A moment hierarchy for spins 1/2 on a cage of 14 corner-sharing triangles

All 21 sites have spin s = 1/2. H = Σ J Sᵢ·Sⱼ over 42 bonds:
J = 1 on the path 1–2–…–21, 1–3, 1–11, 1–12, 2–6, 2–14, 3–5, 4–9, 4–10, 5–7, 6–14, 7–16, 8–16, 8–21, 9–21, 10–20, 11–20, 12–18, 13–15, 13–18, 15–17, 17–19, 19–21
It has 2,097,152 states and 12 site symmetries. Enclose its ground-state energy E₀.

Bounds are rounded outwards (lower ones down, upper ones up). Gaps and percentages come from the printed bounds.

Luttinger–Tisza. The matrix J has det(x − J) = x(x + 2)⁷(x − 1)²(x − 3)²(x − 4)(x² − 2x − 2)(x² − 2)³. Its lowest eigenvalue is −2 (7-fold), so J + μ ⪰ 0 for μ = 2. Then H + ½Σ μSᵢ² is a sum of squares, and E₀ ≥ −½Σ μ s(s+1) = −½(21×2×0.75) ≥ −15.7500. With s² instead, unentangled states have ⟨H⟩ ≥ −5.2500.

Or split H into solvable pieces and their symmetry images, and add up the minima. S(A) sums the spins on the sites A:
  0.5 S(1,2,3)² ≥ 0.5×(1/2)×(3/2) = 0.375; likewise S(5,6,7)², S(8,9,21)², S(10,11,20)², S(12,13,18)² and S(15,16,17)²
  0.5 S(1,11,12)² ≥ 0.5×(1/2)×(3/2) = 0.375; likewise S(7,8,16)²
  0.5 S(2,6,14)² ≥ 0.5×(1/2)×(3/2) = 0.375; likewise S(3,4,5)², S(4,9,10)², S(13,14,15)², S(17,18,19)² and S(19,20,21)²
Subtract the squares' s(s+1) terms, 21×0.75 = 15.75. So E₀ ≥ 6×0.375 + 2×0.375 + 6×0.375 − 15.75 = −10.5. Luttinger–Tisza's optimum would make 0.5 S(1,2,3)² ≈ 0.00, below its minimum.

Singlets on 1–2, 3–5, 4–9, 6–14, 7–16, 8–21, 10–20, 12–18, 13–15, 17–19 give E₀ ≤ −10×0.75 = −7.5.

Matrix-product states of spin 1/2 keeping 10, 30, 100 and 300 multiplets (7 s) certify E₀ ≤ −9.0735, −9.1594, −9.2177 and −9.2225. From below, minimize ⟨H⟩ over moments that obey ⟨O†O⟩ ≥ 0 for O in a growing span of operators, and two commutator conditions that any ground state meets. Quadratics are Sᵢ·Sⱼ, Sᵢ×Sⱼ and the symmetric traceless tensors SᵢᵃSⱼᵇ. Gaps are relative to the best trial energy, −9.2225:
  the identity and the 21 spins, which is Luttinger–Tisza with the best μ (24 moments, <0.1 s): E₀ ≥ −15.7500, gap 71%
  + quadratics on the 42 bonds (240 moments, 0.2 s): E₀ ≥ −10.5001, gap 14%
  + quadratics on 120 pairs within distance 2 (1221 moments, 3 s): E₀ ≥ −10.3019, gap 12%
  + quadratics on all 210 pairs (1599 moments, 10 s): E₀ ≥ −10.1583, gap 10%
  + ⟨[H, Sᵢ·Sⱼ×Sₖ]⟩ = 0 (1599 moments, 8 s): E₀ ≥ −10.1467, gap 10%
  + ⟨[O†, [H, O]]⟩ ≥ 0 (1599 moments, 30 s): E₀ ≥ −10.0743, gap 9.2%
So −0.47973 ≤ E₀/21 ≤ −0.43916. Entanglement gains at least −5.25 + 9.2225 = 3.9725, and the enclosure's width, 0.8518, is 21% of that.

The quadratics gain 5.5917 in reaching −10.1583. That bound falls to −10.3009 (3% of the gain lost) without Sᵢ·Sⱼ, falls to −10.3853 (4% of the gain lost) without Sᵢ×Sⱼ and falls to −10.2100 (under 1% of the gain lost) without the tensors.

Uncertified mean ⟨Sᵢ·Sⱼ⟩ in the last relaxation (trial state in brackets), for 75 of the 210 pairs:
  distance 1: −0.232 (−0.182) on 12 pairs like 1–2, −0.240 (−0.228) on 6 pairs like 1–11, −0.255 (−0.285) on 6 pairs like 2–3, −0.253 (−0.275) on 6 pairs like 2–6, −0.233 (−0.193) on 12 pairs like 2–14
  distance 2: 0.040 (0.008) on 12 pairs like 1–4, 0.059 (0.053) on 12 pairs like 1–5
  distance 3: −0.104 (−0.077) on 3 pairs like 1–7
  distance 4: 0.043 (0.035) on 6 pairs like 1–8
The pieces' gap of 14% arises as the trial state's unrounded correlations give 0.5 S(1,2,3)² ≈ 0.48 against 0.375, 0.5 S(1,11,12)² ≈ 0.44 against 0.375 and 0.5 S(2,6,14)² ≈ 0.46 against 0.375.

With ⟨H⟩ at most the trial energy, quadratics and commutators certify that in any ground state ⟨Sᵢ·Sⱼ⟩, averaged over the 12 pairs like 1–2, is in [−0.439, −0.047], out of [−0.75, 0.25]. Likewise S(S+1) ≤ 8, so the total spin is at most 3/2.